Carrying a lower bound's operators from one geometry to the next: 8 electrons in 6 orbitals of carbodiimide with its C–N3 bond stretched to 3.00 Å

Carbodiimide (CH₂N₂, SMILES N=C=N, with its heavy atoms numbered from the left), with its C–N3 bond stretched from 1.20 to 3.00 Å. Bond lengths in Å: N1–C 1.20. We keep 8 electrons in 6 atom-centred combinations of RHF/cc-pVDZ orbitals, and freeze the other 14. They are 1 = sp(C), 2 = sp(N3), 3 = sp(N1), 4 = p(C), 5 = p(N3), 6 = p′(N3).

Let a_p and b_p remove an up and a down electron from orbital p, and E_pq = a_p†a_q + b_p†b_q. Then H = Σ h_pq E_pq + ½ Σ (pq|rs) (E_pq E_rs − δ_qr E_ps) is defined by these rounded integrals, with h_pq = h_qp and (pq|rs) = (qp|rs) = (rs|pq). Any others are set to zero. That can drop small repulsion integrals. With that and the rounding, this H is only a model of the active space. Energies are in millihartree.
h11 = −2643, h22 = −3359, h33 = −2223, h44 = −2320, h55 = −2894, h66 = −2992, h12 = −8, h13 = 43, h14 = 4, h16 = 1, h23 = −1, h24 = 3, h25 = 2, h26 = −69, h34 = 139, h36 = 2, h45 = 1, h46 = 2
(11|11) = 646, (11|22) = 216, (11|33) = 291, (11|44) = 551, (11|55) = 197, (11|66) = 206, (22|22) = 760, (22|33) = 129, (22|44) = 182, (22|55) = 633, (22|66) = 666, (33|33) = 745, (33|44) = 367, (33|55) = 122, (33|66) = 124, (44|44) = 620, (44|55) = 168, (44|66) = 173, (55|55) = 669, (55|66) = 627, (66|66) = 730
(13|13) = 3, (14|14) = 85, (25|25) = 104, (26|26) = 113, (34|34) = 8, (56|56) = 35
(11|12) = −4, (11|13) = −7, (11|14) = −12, (11|16) = −2, (11|24) = 2, (11|26) = 24, (11|34) = 15, (22|12) = −2, (22|13) = −2, (22|14) = −8, (22|16) = −6, (22|34) = 3, (33|12) = −3, (33|13) = 7, (33|14) = 2, (33|26) = 8, (33|34) = 13, (33|45) = −2, (44|12) = −5, (44|13) = −4, (44|14) = 22, (44|16) = −3, (44|24) = 2, (44|26) = 17, (44|34) = 3, (44|45) = −3, (55|12) = −2, (55|13) = −2, (55|14) = −7, (55|16) = −7, (55|34) = 3, (55|45) = −2, (66|12) = −2, (66|13) = −2, (66|14) = −7, (66|16) = −9, (66|26) = 3, (66|34) = 3
(13|14) = 10, (14|25) = 4, (14|26) = −2, (14|34) = −9

E₀ is the lowest energy of this finite-basis H for 8 electrons with total spin 0. ⟨H⟩ is linear in the moments γ_pq = ⟨E_pq⟩ and Γ(pq|rs) = ⟨E_pq E_rs⟩ − δ_qr γ_ps, the spin-free one- and two-electron reduced density matrices (RDMs). As H is real, we can take the state to be real, with γ_pq = γ_qp and Γ(pq|rs) = Γ(rs|pq) = Γ(qp|sr). Minimizing ⟨H⟩ over all values of the moments that meet a chosen set of necessary conditions is a semidefinite program, and gives a lower bound (the variational 2-RDM method, or bootstrap).

Our operators are the excitations E_pq, the triplet excitations M_pq = √6 b_p†a_q, the singlet pairs S_pq = b_q a_p + b_p a_q, the triplet pairs T_pq = √6 a_q a_p, the hole pairs S† and T†, and c_p = √2 a_p and c†. The square roots only clear fractions. Averaging a state over all directions of its spin leaves γ and Γ unchanged, so we always do so, for trial states too. Then γ and Γ determine the averages of our operators' products. Normal ordering gives
⟨E_pq†E_rs⟩ = δ_pr γ_qs + Γ(qp|rs)
⟨S_pq†S_rs⟩ = Γ(pr|qs) + Γ(ps|qr)
⟨T_pq†T_rs⟩ = Γ(pr|qs) − Γ(ps|qr)
For holes, add 2δ_pq w_rs + 2δ_rs w_pq − δ_ps w_rq − δ_rq w_ps to each Γ(pq|rs), where w = δ − γ.

The N-representability conditions that we impose are:
- Sum rules, two for the number of electrons and one for the total spin: Σ γ_pp = 8, Σ_r Γ(pq|rr) = 7γ_pq and Σ_r Γ(pr|rq) = −2γ_pq.
- Box bounds: 0 ≤ γ_pp ≤ 2, 0 ≤ Γ(pp|qq) ≤ 4, and any other γ is within ±1 and Γ within ±2.
- ⟨A†A⟩ ≥ 0 for each single operator A above.
- The square O†O has ⟨O†O⟩ ≥ 0 for every real combination O of the operators in a chosen basis, so that their moment matrix ⟨A†B⟩ is positive semidefinite. It has a block for each type of operator, and the constant 1 counts as type E. Complete blocks give the P (S, T), Q (S†, T†) and G (E, M) conditions.

This H is small enough to diagonalize, so we do that first. To make a trial state, we take the main kets of the exact lowest state, and optimize and round their amplitudes. This trial state, which we don't normalize, gives an upper bound. In its kets, pq creates the singlet pair a_p†b_q† + a_q†b_p†, and pp creates a_p†b_p†.
ψ = 200|11 22 33 55⟩ − 111|11 22 34 55⟩ − 98|11 22 33 66⟩ + 54|11 22 34 66⟩ + 32|11 22 44 55⟩ − 22|22 33 44 55⟩ − 16|11 33 55 66⟩ − 15|11 22 44 66⟩ + 11|16 22 33 55⟩ + 11|22 33 44 66⟩ + 9|11 34 55 66⟩ − 8|16 22 34 55⟩ − 3|11 44 55 66⟩ + 3|16 22 44 55⟩ + 2|11 22 33 45⟩ − 2|11 24 33 55⟩ + 2|14 22 33 55⟩ + 2|33 44 55 66⟩ + |11 22 35 44⟩ − |11 23 44 55⟩ + |11 24 33 66⟩ + |11 26 34 55⟩ − |12 33 55 66⟩ − |14 22 33 66⟩ − |14 22 36 55⟩
Its energy is U ≈ −13522.903, and its correlation energy, counted from the determinant of its most occupied natural orbitals, is 43. The orbitals hold 1.98, 1.99, 1.60, 0.42, 1.62 and 0.40 electrons, each rounded separately. By the gap we mean U minus the lower bound, and by a gain or loss a rise or fall of the lower bound. We also solve with complete blocks beforehand, and use that bound and E₀ to judge our progress and decide when to stop.

We start from 61 operators, and add 7 by a quick search that, after each solve, takes the candidate with the highest estimated gain per operator. That gives this basis:
Complete blocks: c, c†
Block E: 1, E11, E14, E16, E22, E25, E26, E33, E35, E41, E44, E53, E55, E62, E66
Block M: M11, M14, M22, M26, M31, M33, M35, M41, M44, M53, M54, M55, M62, M66
Block S: S11, S13, S14, S22, S26, S33, S34, S35, S44, S55, S66
Block S†: S11†, S14†, S22†, S26†, S33†, S34†, S35†, S44†, S55†, S66†
Block T: T14, T26, T35
Block T†: T14†, T26†, T35†
The bound is then −13602.5.

At each step we look for single operators or small groups that would rule out the current minimizer, and shortlist them, mainly by cheap estimates that use ψ. We try each candidate by solving again, and keep the one that raises the bound most per operator. Those that we show or work through are picked afterwards: the winner, and a sample that favours large gains and violations. Choices are made before rounding, and ties or very near ties are broken arbitrarily. Gains, losses and computed bounds follow from the rounded gaps, so a very small gain or loss shows as zero. Moments, matrix entries, weights and other diagnostics are each rounded from unrounded values, so they can disagree in the last digits, or show as zero when small. Numbers are computed in floating point unless they are called proved. Proved bounds are rounded outwards, and the windows between them come from the printed numbers, as do percentages. By the minimizer we mean the optimal moments, taken near their analytic centre if they aren't unique.

The dual solution is a certificate: it writes ⟨H⟩ as the bound plus nonnegative terms, such as weighted squares. A term's slack is its value in ψ, so the slacks add up to the gap and show where the bound, or ψ, falls short. In a tight certificate, an operator's square can therefore have a large weight only if the operator nearly annihilates ψ. A certificate's split into squares isn't unique, so squares that we quote in different places can come from different splits.

Step 1. The gap is 79.6. We try 24 candidates.
Slack in each block or other part of the certificate, leaving out any that rounds to zero: box bounds 40, single operators 1, E 11, M 10, S 3, S† 2, c 1, c† 12.
The off-diagonal moments that lower the minimizer's energy most, relative to ψ, are Γ(12|44) = 2 (0.00 in ψ; coefficient −10 in ⟨H⟩, counting every term with this moment), Γ(14|43) = 1.01 (−0.01 in ψ; coefficient −18 in ⟨H⟩), Γ(11|12) = 2 (0.00 in ψ; coefficient −8 in ⟨H⟩) and Γ(12|33) = 2 (0.00 in ψ; coefficient −6 in ⟨H⟩).
As a check, we then solve for each operator not yet in block E, with these gains: E12 → 23.5; E13 → 8.8; E15 → 0.0; E21 → 23.9; E23 → 0.1; E24 → 15.8; E31 → 9.7; E32 → 0.0; E34 → 14.6; E36 → 0.0; E42 → 13.5; E43 → 8.1; E45 → 2.6; E46 → 0.0; E51 → 0.0; E52 → 0.5; E54 → 3.5; E56 → 0.0; E61 → 17.6; E63 → 0.0; E64 → 0.0; E65 → 0.0.
And for each not yet in block M: M12 → 13.0; M13 → 5.6; M15 → 0.0; M16 → 5.6; M21 → 14.9; M23 → 0.0; M24 → 13.7; M25 → 0.1; M32 → 0.8; M34 → 14.1; M36 → 0.0; M42 → 4.7; M43 → 14.2; M45 → 2.1; M46 → 0.0; M51 → 0.0; M52 → 0.0; M56 → 0.0; M61 → 1.5; M63 → 0.0; M64 → 0.0; M65 → 0.0.
The best of these is also the best of our candidates. We keep E21, which moves an electron from sp(C) to sp(N3). Since E21 puts an electron into the nearly full sp(N3), it nearly annihilates ψ, and its square averages to only 0.011 there. The new certificate has E21 in the square of E16 + 0.95 E21 − 0.8 E44 + 1.27 + …, with weight 4.0, and its cross terms with E21 supply −6.0 of the coefficient −10 of Γ(12|44) in ⟨H⟩.

In tables, O combines the new operators, and perhaps some already in the basis, so that its square has a negative average at the minimizer.

Steps 2 to 15, showing only what we keep:
step | gap | add | O | ⟨O†O⟩ | in ψ | gain
2 | 55.7 | E61 | E66 − 0.8 E11 + 0.8 E55 − 0.6 E61 | −0.51 | 0.46 | 17.3
3 | 38.4 | E24 | E24 + 0.9 E44 | −3.2 | 0.37 | 15.1
4 | 23.32 | M43 | M44 + 0.9 M53 + 0.8 M43 − 0.7 M55 | −2.2 | 0.95 | 10.06
5 | 13.26 | E34 | E34 + 0.8 E55 + 0.7 E66 − 0.5 E22 | −1.7 | 0.25 | 1.85
6 | 11.41 | E43 | E16 + E21 − E44 − 0.7 E11 + 0.7 E33 − 0.7 E43 | −0.44 | 0.11 | 2.86
7 | 8.55 | E52 | E14 + 0.6 E52 − 0.2 E62 | −0.11 | 0.22 | 0.98
8 | 7.57 | E42 | E34 − 0.8 E44 + 0.56 E22 + 0.16 E53 − 0.1 E42 + 0.06 E61 | −0.0048 | 0.038 | 0.74
9 | 6.83 | E12 | E12 + 0.9 E34 + 0.4 E33 | −0.18 | 0.056 | 0.62
10 | 6.21 | M45 | M55 − 0.7 M35 + 0.5 M45 | −0.35 | 0.11 | 0.66
11 | 5.55 | E13, E31, E54 | E13 − 0.9 E53 − 0.7 E54 + 0.2 E31 | −0.61 | 0.13 | 1.19
12 | 4.36 | M16 | M16 + 0.8 M66 | −0.45 | 0.021 | 0.27
13 | 4.09 | M13 | M13 − M26 | −0.29 | 0.088 | 0.33
14 | 3.76 | E46, E63, E64 | E64 + 0.7 E66 − 0.5 E22 + 0.5 E55 + 0.5 E63 + 0.1 E46 | −0.22 | 0.10 | 0.72
15 | 3.04 | E36 | E14 − 0.9 E36 | −0.49 | 0.086 | 0.27

With 19 operators added, the gap is 2.773. We stop here, and accept this gap against the 1.012 that complete blocks would leave. We try removing each operator in turn, and drop 25 that add little. We keep these, with a gap of 2.869:
Block E: all but E15, E22, E23, E32, E45, E51, E54, E56 and E65
Block M: M11, M13, M14, M16, M22, M26, M31, M33, M35, M41, M43, M44, M45, M53, M54, M62, M66
Block S: S11, S22, S33, S34, S44, S55, S66
Block S†: S11†, S14†, S22†, S26†, S33†, S34†, S35†, S44†, S55†, S66†

The sum-of-squares certificate for the conditions that we chose, rounded to rational numbers and verified in exact arithmetic, proves E₀ ≥ −13525.772. These are some of its main squares:
weight | operator | slack
450 | E44 + 0.86 E11 + 0.72 E33 − 3.28 + … | 0.60
79 | E33 + 0.88 E34 + 0.41 E11 − 1.91 + … | 0.27
35 | S44 + 0.89 S34 + 0.34 S33 + 0.11 S11 + … | 0.08
31 | M44 + 0.66 M33 + 0.18 M43 − 0.13 M13 + … | 0.21
The sum E33 + E44 counts the electrons in sp(N1) and p(C) together, and that number fluctuates much less than its parts: its variance is 0.030 in ψ, against 0.29 for E44 alone.
The operator E33 + 2 E34 takes an electron from the antibonding combination of sp(N1) and p(C), φ3 + 2φ4 (where φ_p is orbital p), which holds only 0.03 electrons. So its square averages to only 0.13 in ψ, against 2.8 for E33 alone.
The operator S34 + 0.5 S33 takes an electron from the antibonding combination of p(C) and sp(N1), φ4 + 0.5φ3, which holds only 0.03 electrons. So its square averages to only 0.030 in ψ, against 0.76 for S34 alone.

With the trial state, we have proved −13525.772 ≤ E₀ ≤ −13522.902, a window of 2.870, or 6.7% of ψ's correlation energy. Our earlier diagonalization gave E₀ ≈ −13523.061, so the lower bound is off by 2.711 and the upper by 0.159.

The next geometry: 8 electrons in 6 orbitals of carbodiimide with its C–N3 bond stretched to 2.45 Å. We number each geometry's orbitals to match the last as well as we can, by their names, integrals and mean-field density, and carry each operator over by those numbers. H now has these integrals:
h11 = −2849, h22 = −3508, h33 = −2296, h44 = −2466, h55 = −3019, h66 = −3141, h12 = −39, h13 = 46, h14 = 17, h16 = −17, h23 = −1, h24 = 11, h25 = 4, h26 = −117, h34 = 134, h35 = −1, h36 = 5, h45 = −2, h46 = 9, h56 = 1
(11|11) = 658, (11|22) = 269, (11|33) = 292, (11|44) = 556, (11|55) = 243, (11|66) = 260, (22|22) = 762, (22|33) = 148, (22|44) = 220, (22|55) = 634, (22|66) = 669, (33|33) = 745, (33|44) = 367, (33|55) = 139, (33|66) = 143, (44|44) = 621, (44|55) = 202, (44|66) = 211, (55|55) = 666, (55|66) = 628, (66|66) = 736
(13|13) = 3, (14|14) = 86, (16|16) = 2, (25|25) = 105, (26|26) = 113, (34|34) = 8, (56|56) = 35
(11|12) = −6, (11|13) = −7, (11|14) = −13, (11|16) = −2, (11|24) = 3, (11|26) = 37, (11|34) = 15, (11|45) = −3, (22|13) = −2, (22|14) = −11, (22|16) = −12, (22|34) = 5, (22|35) = −2, (22|45) = −2, (33|12) = −5, (33|13) = 7, (33|14) = 2, (33|24) = 2, (33|25) = −2, (33|26) = 11, (33|34) = 13, (33|35) = −2, (33|45) = −4, (44|12) = −8, (44|13) = −4, (44|14) = 21, (44|16) = −3, (44|24) = 4, (44|26) = 25, (44|34) = 2, (44|36) = −2, (44|45) = −6, (44|46) = 2, (55|13) = −2, (55|14) = −9, (55|16) = −13, (55|26) = 5, (55|34) = 4, (55|35) = −2, (55|45) = −3, (66|13) = −2, (66|14) = −11, (66|16) = −16, (66|24) = −2, (66|26) = 11, (66|34) = 5, (66|35) = −2, (66|45) = −3
(12|26) = −2, (13|14) = 10, (14|24) = −2, (14|25) = 7, (14|26) = −3, (14|34) = −9, (14|45) = −2, (14|56) = 3, (16|26) = 3, (25|56) = 3

As before, we first diagonalize H, solve with complete blocks, and make a trial state:
ψ = 100|11 22 33 55⟩ − 56|11 22 34 55⟩ − 31|11 22 33 66⟩ + 17|11 22 34 66⟩ + 16|11 22 44 55⟩ + 15|16 22 33 55⟩ − 11|22 33 44 55⟩ − 10|11 33 55 66⟩ − 10|16 22 34 55⟩ − 9|11 22 33 56⟩ + 6|11 22 33 45⟩ + 6|11 34 55 66⟩ − 5|11 22 44 66⟩ + 4|11 22 34 56⟩ + 4|22 33 44 66⟩ + 3|11 22 35 44⟩ + 3|16 22 33 45⟩ + 3|16 22 44 55⟩ + 2|11 22 36 55⟩ − 2|11 24 33 55⟩ − 2|11 44 55 66⟩ + 2|16 22 35 44⟩ − |11 22 44 56⟩ − |11 23 44 55⟩ + |11 26 34 55⟩ + |15 22 33 66⟩ − |15 22 34 66⟩ + |22 33 44 56⟩ + |22 33 55 66⟩ − |22 34 55 66⟩
Its energy is U ≈ −14089.394, and its correlation energy, counted from the determinant of its most occupied natural orbitals, is 38. The orbitals hold 1.94, 1.98, 1.59, 0.43, 1.82 and 0.24 electrons.

With the same 62 operators, the bound is −14131.0 and the gap is 41.6. This is what removing some of them would lose, for the last H and for this one:
operator | loss before | loss now
1 | 44.5 | 77.8
E11 | 217.8 | 254.1
E14 | 2.52 | 14.1
E62 | 1.14 | 3.6
M11 | 7.88 | 1.2
M16 | 0.42 | 7.2
M53 | 0.54 | 0.4
S22 | 0.057 | 0.0
S55 | 0.22 | 0.2

Step 1. The gap is 41.6. We try 30 candidates, and show 6.
Slack by part: box bounds 25.8, single operators 0.9, E 8.8, M 4.3, S 0.4, S† 1.4.
Terms with most slack, taking at most one from each block: 6.0(2 + Γ(14|65)) has 12; 4.0(2 − Γ(14|45)) has 8; 3.0(2 − Γ(16|54)) has 6.
Off the diagonal, the energy is lowered most by Γ(14|65) = −2 (0.02 in ψ; coefficient 6 in ⟨H⟩), Γ(26|62) = −0.33 (−0.22 in ψ; coefficient 113 in ⟨H⟩), Γ(14|45) = 2 (0.00 in ψ; coefficient −4 in ⟨H⟩) and Γ(14|56) = −1.03 (−0.04 in ψ; coefficient 6 in ⟨H⟩).
add | O | ⟨O†O⟩ | in ψ | gain
E15 | E15 − 0.7 E66 + 0.6 E44 | −2.2 | 0.34 | 7.5
E54 | E14 − E54 | −3.9 | 0.08 | 13.7
E56 | E14 + 0.9 E56 | −3.3 | 0.21 | 16.1
M15 | M15 + 0.9 M44 | −4.2 | 1.1 | 7.9
M51 | M51 + 0.9 M44 | −3.7 | 1.5 | 7.8
T14, T45 | T14 − T45 | −3.5 | 2.4 | 4.6
We keep E56, which moves an electron from p′(N3) to p(N3).

Step 2. The gap is 25.51. We try 29 candidates, and show 10.
(a) The minimizer has Γ(14|45) = 2 (0.00 in ψ; coefficient −4 in ⟨H⟩), γ44 = 0.49, Γ(14|41) = −0.45 and Γ(45|54) = −0.38. For O = E14 − E54,
⟨O†O⟩ = [γ44 + Γ(14|41)] + [γ44 + Γ(45|54)] − 2Γ(14|45) = 0.04 + 0.11 − 4.00 = −3.85, against 0.08 in ψ.
Adding E54 gains 9.57.
(b) The minimizer has Γ(14|45) = 2 (0.00 in ψ; coefficient −4 in ⟨H⟩) and Γ(15|44) = −0.97 (0.01 in ψ; coefficient 0 in ⟨H⟩). For A = T14† and B = T45†,
⟨A†A⟩ = 6 − 3γ11 − 3γ44 + Γ(11|44) − Γ(14|41) = 0.19
⟨A†B⟩ = 3γ15 + Γ(14|45) − Γ(15|44) = 3.03, ⟨B†B⟩ = 6 − 3γ44 − 3γ55 + Γ(44|55) − Γ(45|54) = 0.61
So O = A − 0.9B has ⟨O†O⟩ = −4.8, against 0.37 in ψ.
Adding T14† and T45† gains 6.87.
Gains from other candidates: E15 → 7.85; M15 → 7.94; M51 → 8.12; M56 → 2.09; M65 → 0.39; S15† → 7.67; S23† → 0.35; T14 and T45 → 4.61.
We keep E54, which moves an electron from p(C) to p(N3). The new certificate has E54 in the square of E54 + 0.93 E44 − 0.23 E14 − 2.04 + …, with weight 8.6, and its cross terms with E54 supply all of the coefficient −4 of Γ(14|45) in ⟨H⟩.

If a square averages to −v at the minimizer, forcing it up to zero should raise the bound by about kv²/2, where k is its stiffness. A new operator often gains more than that, since it allows other squares too. One extra solve gives the stiffness of every square: 1/k = gᵀ(∇²Φ)⁻¹g, where g is the gradient of that average with respect to the independent moments, and Φ = −μ Σ log det is the interior-point solver's barrier, summed over the blocks and scalar inequalities, at the central path's point with μ = gap/200. These estimates can be a poor guide, so we leave them out at steps where box bounds account for much of the gap.

Step 3. The gap is 15.94. We try 31 candidates, and show 9.
Slack by part: single operators 1.0, E 9.7, M 3.3, S 0.4, S† 1.5.
Terms with most slack: the square of E44 + 0.99 E11 + 0.91 E33 − 3.83 + … with weight 258 has 2.7; the square of M44 + 0.61 M33 + 0.26 M54 − 0.26 M31 + … with weight 27 has 2.3.
Off the diagonal, the energy is lowered most by Γ(26|62) = −0.33 (−0.22 in ψ; coefficient 113 in ⟨H⟩), Γ(14|41) = −0.45 (−0.40 in ψ; coefficient 86 in ⟨H⟩) and Γ(16|55) = 0.69 (0.56 in ψ; coefficient −26 in ⟨H⟩).
add | lowest eigenvector of the enlarged matrix | eigenvalue −v | eigenvector's square in ψ | k | kv²/2 | gain
E45 | 0.5 E35 − 0.4 E45 + 0.4 E11 − 0.3 E55 + … | −0.13 | 0.056 | 1.7 | 0.01 | 3.83
M61 | 0.5 M26 + 0.5 M11 − 0.4 M16 + 0.2 M61 + … | −0.10 | 0.059 | 88 | 0.44 | 1.32
M63 | 0.6 M22 + 0.4 M31 − 0.4 M16 + 0.1 M63 + … | −0.024 | 0.024 | 27 | 0.01 | 0.08
M64 | 0.6 M16 + 0.4 M14 + 0.4 M35 + 0.3 M64 + … | −0.072 | 0.082 | 45 | 0.12 | 0.21
S45 | 0.7 S66 − 0.6 S45 + 0.3 S55 + 0.3 S44 + … | −0.26 | 0.14 | 3.1 | 0.10 | 0.19
S56 | 0.7 S66 + 0.7 S56 + 0.2 S55 − 0.1 S34 + … | −0.28 | 0.070 | 0.79 | 0.03 | 0.03
S56† | 0.7 S55† − 0.7 S56† + 0.2 S66† + 0.1 S34† + … | −0.33 | 0.036 | 1.0 | 0.05 | 0.12
T12†, T16† | 0.7 T12† + 0.7 T16† | −0.047 | 0.019 | 620 | 0.68 | 1.08
T14†, T34† | T34† − 0.3 T14† | −0.017 | 0.0039 | 2500 | 0.36 | 0.53
We keep E45, which moves an electron from p(N3) to p(C). The operator E45 − 2 E35 puts an electron into the bonding combination of p(C) and sp(N1), φ4 − 2φ3, which already holds 1.98 electrons. So its square averages to only 0.087 in ψ, against 1.4 for E45 alone. The new certificate has E45 in the square of E44 + 0.9 E11 − 0.13 E45 − 3.43 + …, with weight 128.

Steps 4 and 5, showing only what we keep:
step | gap | add | O | ⟨O†O⟩ | in ψ | gain
4 | 12.11 | S16† | S55† + 0.9 S16† + 0.5 S66† | −0.31 | 0.019 | 1.20
5 | 10.91 | E65 | E14 + E56 + 0.7 E54 + 0.5 E65 + 0.3 E41 | −0.31 | 0.16 | 0.96

With 5 operators added, the gap is 9.95. We stop here, and accept this gap against the 4.18 that complete blocks would leave. We try removing each operator in turn, and drop M35, M53, M54, S22, S55, S66, S14† and S35†, which add little. The gap is then 10.52.

The sum-of-squares certificate for the conditions that we chose, rounded to rational numbers and verified in exact arithmetic, proves E₀ ≥ −14099.92. These are some of its main squares:
weight | operator | slack
419 | E44 + 0.83 E11 + 0.7 E33 − 3.18 + … | 1.6
107 | E33 + 0.77 E34 + 0.22 E11 − 1.79 + … | 0.8
25 | M33 − 0.53 M43 − 0.35 M13 + 0.28 M11 + … | 0.3
18 | S34 + 0.9 S44 + 0.42 S33 + 0.15 S11 | 0.2
The sum E33 + E44 counts the electrons in sp(N1) and p(C) together, and that number fluctuates much less than its parts: its variance is 0.036 in ψ, against 0.29 for E44 alone.

With the trial state, we have proved −14099.92 ≤ E₀ ≤ −14089.39, a window of 10.53, or 28% of ψ's correlation energy. Our earlier diagonalization gave E₀ ≈ −14090.72, so the lower bound is off by 9.20 and the upper by 1.33.

The next geometry: 8 electrons in 6 orbitals of carbodiimide with its C–N3 bond stretched to 2.00 Å. The orbitals are now 1 = sp(C→N3), 2 = sp(N3), 3 = sp(N1), 4 = p(C), 5 = p(N3), 6 = p(N3→C). H now has these integrals:
h11 = −3080, h22 = −3632, h33 = −2377, h44 = −2626, h55 = −3159, h66 = −3343, h12 = −97, h13 = 45, h14 = 26, h16 = −80, h23 = −2, h24 = 22, h25 = 5, h26 = −205, h34 = 129, h35 = −4, h36 = 10, h45 = −14, h46 = 27
(11|11) = 695, (11|22) = 319, (11|33) = 295, (11|44) = 569, (11|55) = 298, (11|66) = 335, (22|22) = 761, (22|33) = 167, (22|44) = 257, (22|55) = 627, (22|66) = 669, (33|33) = 746, (33|44) = 368, (33|55) = 159, (33|66) = 166, (44|44) = 622, (44|55) = 243, (44|66) = 261, (55|55) = 658, (55|66) = 631, (66|66) = 756
(14|14) = 87, (16|16) = 6, (25|25) = 103, (26|26) = 108, (34|34) = 8, (56|56) = 37
(11|12) = −8, (11|13) = −7, (11|14) = −16, (11|24) = 4, (11|26) = 54, (11|34) = 15, (11|45) = −4, (22|12) = 7, (22|14) = −13, (22|16) = −20, (22|24) = −4, (22|34) = 6, (22|45) = −4, (33|12) = −7, (33|13) = 6, (33|26) = 15, (33|34) = 12, (33|35) = −5, (33|45) = −8, (44|12) = −11, (44|14) = 19, (44|24) = 5, (44|26) = 35, (44|36) = −4, (44|45) = −12, (55|12) = 4, (55|14) = −12, (55|16) = −19, (55|26) = 15, (55|34) = 6, (55|35) = −4, (55|45) = −5, (66|12) = 6, (66|14) = −15, (66|16) = −23, (66|26) = 35, (66|34) = 7, (66|45) = −4
(12|26) = −4, (13|14) = 10, (14|25) = 10, (14|26) = −4, (14|34) = −9, (14|45) = −4, (14|56) = 6, (16|26) = 7, (25|56) = 11

As before, we first diagonalize H, solve with complete blocks, and make a trial state:
ψ = 100|11 22 33 55⟩ − 55|11 22 34 55⟩ + 40|16 22 33 55⟩ − 27|16 22 34 55⟩ + 20|16 22 33 45⟩ + 18|11 22 33 45⟩ + 15|11 22 44 55⟩ − 11|11 22 33 66⟩ − 11|11 33 55 66⟩ + 10|16 22 35 44⟩ − 10|22 33 44 55⟩ + 9|11 22 35 44⟩ + 9|22 33 55 66⟩ + 8|16 22 44 55⟩ + 8|22 33 45 66⟩ − 7|11 22 33 56⟩ + 6|11 22 34 66⟩ + 6|11 22 36 55⟩ + 6|11 34 55 66⟩ − 6|22 34 55 66⟩ + 5|22 35 44 66⟩ − 4|11 22 35 46⟩ − 3|11 24 33 55⟩ + 3|14 22 33 56⟩ + 3|15 22 33 66⟩ + 3|16 22 33 44⟩ + 3|22 33 44 66⟩ − 2|11 22 46 55⟩ − 2|11 23 44 55⟩ − 2|11 26 33 45⟩ + 2|11 26 34 55⟩ − 2|11 33 45 66⟩ − 2|12 33 55 66⟩ − 2|13 22 55 66⟩ + 2|14 22 35 66⟩ − 2|14 22 36 55⟩ − 2|16 24 33 55⟩ + 2|22 44 55 66⟩ − |11 26 35 44⟩ − |16 23 44 55⟩
Its energy is U ≈ −14751.274, and its correlation energy, counted from the determinant of its most occupied natural orbitals, is 46. The orbitals hold 1.66, 1.98, 1.60, 0.52, 1.87 and 0.37 electrons.

With the same 59 operators, the bound is −14781.00 and the gap is 29.73. This is what removing some of them would lose, for the last H and for this one:
operator | loss before | loss now
E11 | 240.2 | 276
E26 | 18.46 | 21.9
E34 | 5.34 | 5.4
E36 | 0.87 | 4.8
E44 | 286.7 | 362
S26† | 0.94 | 2.9

Step 1. The gap is 29.73. We try 32 candidates, and show 6.
Slack by part: single operators 0.9, E 20.6, M 3.4, S 0.5, S† 4.3.
Off the diagonal, the energy is lowered most by Γ(26|62) = −0.49 (−0.35 in ψ; coefficient 108 in ⟨H⟩), γ12 = 0.07 (0.02 in ψ; coefficient −194 in ⟨H⟩), Γ(14|41) = −0.54 (−0.42 in ψ; coefficient 87 in ⟨H⟩) and Γ(11|26) = −0.09 (−0.04 in ψ; coefficient 108 in ⟨H⟩).
add | eigenvector | −v | in ψ | k | kv²/2 | gain
M23 | 0.7 M23 − 0.5 M22 − 0.3 M33 + 0.2 M66 + … | −0.28 | 0.030 | 0.10 | <0.01 | 0.11
M34 | 0.7 M34 + 0.6 M26 + 0.4 M16 − 0.3 M44 + … | −0.17 | 0.023 | 11 | 0.16 | 1.23
M61 | 0.8 M26 + 0.4 M61 − 0.3 M66 + 0.3 M11 + … | −0.13 | 0.087 | 13 | 0.11 | 2.10
M63 | 0.5 M31 + 0.5 M22 − 0.3 M16 + 0.1 M63 + … | −0.022 | 0.026 | 75 | 0.02 | 0.07
S23† | 0.7 S23† + 0.5 S33† + 0.5 S22† − 0.2 S34† + … | −0.25 | 0.008 | 4.0 | 0.13 | 0.40
T16†, T26† | 0.7 T16† + 0.7 T26† | −0.092 | 0.015 | 230 | 1.0 | 1.47
We keep M61, which moves an electron from sp(C→N3) to p(N3→C) and flips its spin. The operator M61 + 2.3 M11 puts an electron into the bonding combination of p(N3→C) and sp(C→N3), φ6 + 2.3φ1, which already holds 1.96 electrons. So its square averages to only 0.44 in ψ, against 4.0 for M61 alone. The new certificate has M61 in the square of M26 − 0.5 M33 + 0.33 M43 + 0.22 M11 + 0.16 M61 + 0.06 M22 + …, with weight 41, and its cross terms with M61 supply −1.7 of the coefficient −8 of Γ(12|26) in ⟨H⟩.

Step 2. The gap is 27.63. We try 30 candidates.
Terms with most slack: the square of E44 + 0.83 E11 + 0.77 E33 − 3.21 + … with weight 367 has 6; the square of S11† + 0.8 S16† + 0.74 S22† + 0.63 S55† + … with weight 26 has 2.3; the square of M26 − 0.41 M33 + 0.38 M11 + 0.3 M16 + … with weight 49 has 1.8.
As a check, we then solve for each operator not yet in block M, with these gains: M12 → 0.23; M15 → 0.00; M21 → 0.53; M23 → 0.16; M24 → 0.43; M25 → 0.15; M32 → 0.00; M34 → 0.87; M35 → 0.00; M36 → 0.15; M42 → 0.48; M46 → 0.76; M51 → 0.00; M52 → 0.01; M53 → 0.00; M54 → 2.17; M55 → 0.00; M56 → 0.17; M63 → 0.20; M64 → 0.59; M65 → 0.33.
And for each not yet in block S: S12 → 0.00; S13 → 0.01; S14 → 0.25; S15 → 0.00; S16 → 0.19; S22 → 0.05; S23 → 0.00; S24 → 0.00; S25 → 0.00; S26 → 0.07; S35 → 0.00; S36 → 0.00; S45 → 0.00; S46 → 0.11; S55 → 0.16; S56 → 0.00; S66 → 0.04.
The best of these is also the best of our candidates. We keep M54, which moves an electron from p(C) to p(N3) and flips its spin. Since M54 puts an electron into the nearly full p(N3), it nearly annihilates ψ, and its square averages to only 0.092 there. The new certificate has M54 in the square of M54 + 0.97 M44 − 0.66 M31 + 0.58 M22 + …, with weight 6.4, and its cross terms with M54 supply −7.3 of the coefficient −8 of Γ(22|45) in ⟨H⟩.

Step 3. The gap is 25.46. We try 31 candidates, and show 10.
(a) The minimizer has Γ(23|33) = −0.07 (−0.02 in ψ; coefficient 0 in ⟨H⟩) and Γ(23|34) = 0.20 (0.06 in ψ; coefficient 0 in ⟨H⟩). For A = S23†, B = S33† and C = S34†,
⟨A†A⟩ = 2 − γ22 − γ33 + Γ(22|33) + Γ(23|32) = 0
⟨A†B⟩ = −2γ23 + 2Γ(23|33) = −0.15, ⟨B†B⟩ = 4 − 4γ33 + 2Γ(33|33) = 0.04
⟨A†C⟩ = −γ24 + Γ(23|34) + Γ(24|33) = 0.15, ⟨B†C⟩ = −2γ34 + 2Γ(33|34) = 0.16, ⟨C†C⟩ = 2 − γ33 − γ44 + Γ(33|44) + Γ(34|43) = 0.64
So O = A + 0.9B − 0.4C has ⟨O†O⟩ = −0.37, against 0.013 in ψ.
Adding S23† would give the enlarged matrix the lowest eigenvalue −0.25, whose eigenvector's square has stiffness 3.0, which suggests a gain of 0.09. It gains 0.46.
(b) The minimizer has γ66 = 0.49 (0.37 in ψ) and Γ(16|46) = 0.05 (−0.02 in ψ; coefficient 0 in ⟨H⟩). For A = S22†, B = S16†, C = S14† and D = S66†,
⟨A†A⟩ = 4 − 4γ22 + 2Γ(22|22) = 0.046
⟨A†B⟩ = 2Γ(12|62) = 0.153, ⟨B†B⟩ = 2 − γ11 − γ66 + Γ(11|66) + Γ(16|61) = 0.749
⟨A†C⟩ = 2Γ(12|42) = 0.013, ⟨B†C⟩ = −γ46 + Γ(11|46) + Γ(14|61) = 0.068, ⟨C†C⟩ = 2 − γ11 − γ44 + Γ(11|44) + Γ(14|41) = 0.137
⟨A†D⟩ = 2Γ(26|26) = −0.307, ⟨B†D⟩ = −2γ16 + 2Γ(16|66) = −1.217, ⟨C†D⟩ = 2Γ(16|46) = 0.092, ⟨D†D⟩ = 4 − 4γ66 + 2Γ(66|66) = 2.25
So O = A + 0.9B − 0.8C + 0.6D has ⟨O†O⟩ = −0.064, against 0.18 in ψ.
Adding S14† would give eigenvalue −0.045 and stiffness 19, so we expect 0.02. It gains 0.87.
Gains from other candidates: E23 → 0.40; M21 → 0.49; M23 → 0.08; M64 → 0.58; S14 → 0.20; S16 → 0.27; T13† and T34† → 0.64; T14† and T34† → 0.57.
We keep S14†, which puts a singlet pair into sp(C→N3) and p(C).

With 3 operators added, the gap is 24.59. We stop here, and accept this gap against the 10.20 that complete blocks would leave. We try removing each operator in turn, and drop S44†, which adds little. The gap is then 25.00.

The sum-of-squares certificate for the conditions that we chose, rounded to rational numbers and verified in exact arithmetic, proves E₀ ≥ −14776.28. These are some of its main squares:
weight | operator | slack
412 | E44 + 0.78 E11 + 0.76 E33 − 3.26 + … | 5.8
107 | E14 + 0.37 E41 + 0.31 E13 − 0.3 E31 + … | 3.0
47 | E33 + 0.82 E34 + 0.2 E55 − 1.77 + … | 0.6
44 | M33 − 0.62 M43 − 0.25 M13 + 0.15 M16 + … | 1.4

With the trial state, we have proved −14776.28 ≤ E₀ ≤ −14751.27, a window of 25.01, or 54% of ψ's correlation energy. Our earlier diagonalization gave E₀ ≈ −14753.50, so the lower bound is off by 22.78 and the upper by 2.23.

Here is a summary, with the gap that each H has if we give it the final basis, or complete blocks:
C–N3 in Å | gap at first | added | dropped | kept | gap then | with the final basis | with complete blocks
3 | 79.6 | 19 | 25 | 62 | 2.869 | 3.25 | 1.012
2.45 | 41.6 | 5 | 8 | 59 | 10.52 | 10.41 | 4.18
2 | 29.73 | 3 | 1 | 61 | 25.00 | 25.00 | 10.20